A particle in a polyiamond of 13 triangles

▲A ·· ▲B ▼C ▲D
▼E ▲F ▼G ▲H ▼I
▲J ▼K ▲L ▼M ··

These equilateral triangles of side 1 are joined along their common edges. Bound the lowest eigenvalue λ₁ of the continuum −∇² with hard walls. Then enclose the next levels.

Bounds are rounded outwards (lower ones down, upper ones up), and the tabulated levels μ are rounded down. Gaps and ratios come from the printed bounds.

The area is 13√3/4, so Faber–Krahn gives λ₁ ≥ 3.227. Along the three lattice directions, chord lengths ℓ are at most (3, 3, 3) in F; (3, 3, 2) in G, H, I, K and L; (3, 2, 2) in B, C, D and M. Each chord costs at least π²/ℓ², |∇ψ|² is 2/3 of the three squared derivatives' sum, and no triangle, listed or not, has a smaller Σ1/ℓ² than the first, so λ₁ ≥ (2π²/3)(1/9 + 1/9 + 1/9) ≥ 2.193.

Crouzeix–Raviart functions are linear on each triangle and match only at edge midpoints. Their lowest level μ obeys μu = 16u − 4s, where s sums u over the other edges of an edge's two triangles. By Collatz–Wielandt, the largest s/u for any positive u on the 14 inner edges bounds μ from below:

edge | u | s | s/u ≤
AE | 21 | 63 | 3.000
BC | 27 | 67 + 16 = 83 | 3.075
BG | 67 | 27 + 95 + 87 = 209 | 3.120
CD | 16 | 27 + 23 = 50 | 3.125
DI | 23 | 16 + 54 = 70 | 3.044
EF | 63 | 21 + 95 + 80 = 196 | 3.112
FG | 95 | 67 + 63 + 80 + 87 = 297 | 3.127
FK | 80 | 63 + 95 + 42 + 50 = 250 | 3.125
GH | 87 | 67 + 95 + 54 + 56 = 272 | 3.127
HI | 54 | 23 + 87 + 56 = 166 | 3.075
HM | 56 | 87 + 54 + 34 = 175 | 3.125
JK | 42 | 80 + 50 = 130 | 3.096
KL | 50 | 80 + 42 + 34 = 156 | 3.120
LM | 34 | 56 + 50 = 106 | 3.118

So μ ≥ 16 − 4×272/87 = 304/87, from GH. Liu's bound 1/λ₁ ≤ 1/μ + (0.1893h)² allows for what such functions miss on triangles of side h. With h = 1 it gives λ₁ ≥ 3.105. From above, take a continuous piecewise linear ψ with these values on the lattice with h = 1/2, where dots lie on the wall:

     ·       ·   ·   ·
   ·   ·   ·   8   7   ·
 ·   1   ·  13  15   8   ·
   ·   6  15  19  12   ·
     ·  12  17  13   ·
   ·   5  10   9   ·
 ·   ·   ·   ·   ·

With Σψ² = 2146 and Σψψ′ = 4786 over neighbouring pairs, λ₁ ≤ 32(6438 − 4786)/(6438 + 4786) ≤ 4.710. On finer meshes, the same two methods give:

h | edges | μ | lower | upper | gap/upper | time
1/2 | 67 | 3.9808 | 3.843 | 4.703 | 18% | 6 ms
1/4 | 290 | 4.1428 | 4.104 | 4.385 | 6.4% | 10 ms
1/8 | 1204 | 4.202 | 4.192 | 4.289 | 2.3% | 20 ms
1/16 | 4904 | 4.2247 | 4.222 | 4.258 | 0.85% | 0.2 s (also bounding λ₂ to λ₉)

The finest mesh also proves λ₂ ≥ ρ = 8.12. For a normalized trial state u of energy Λ < ρ and a field σ with div σ = −Λu, let η² = ∫|σ − ∇u|². Lehmann–Goerisch gives 1/λ₁ ≤ 1/Λ + ρη²/(Λ²(ρ − Λ)).

degree | triangles | η² | lower | upper Λ | gap/upper | time
2 | 52 | 0.058 | 4.16 | 4.283 | 2.9% | 8 ms
4 | 52 | 0.014 | 4.219 | 4.249 | 0.71% | 10 ms
2 | 108, graded | 0.011 | 4.226 | 4.2495 | 0.55% | 10 ms
4 | 164, graded | 6.7×10⁻⁵ | 4.23944 | 4.23959 | 0.0035% | 20 ms

With λ₆ ≥ 19.7 and five trial states of degree 4, the matrix form of the same bound gives:

level | Liu, h = 1/16 | lower | upper | upper over λ₁'s
2 | 8.121 | 8.14295 | 8.14307 | 1.92
3 | 12.27 | 12.3625 | 12.3643 | 2.92
4 | 14.35 | 14.4200 | 14.4210 | 3.40
5 | 17.32 | 17.4019 | 17.4033 | 4.10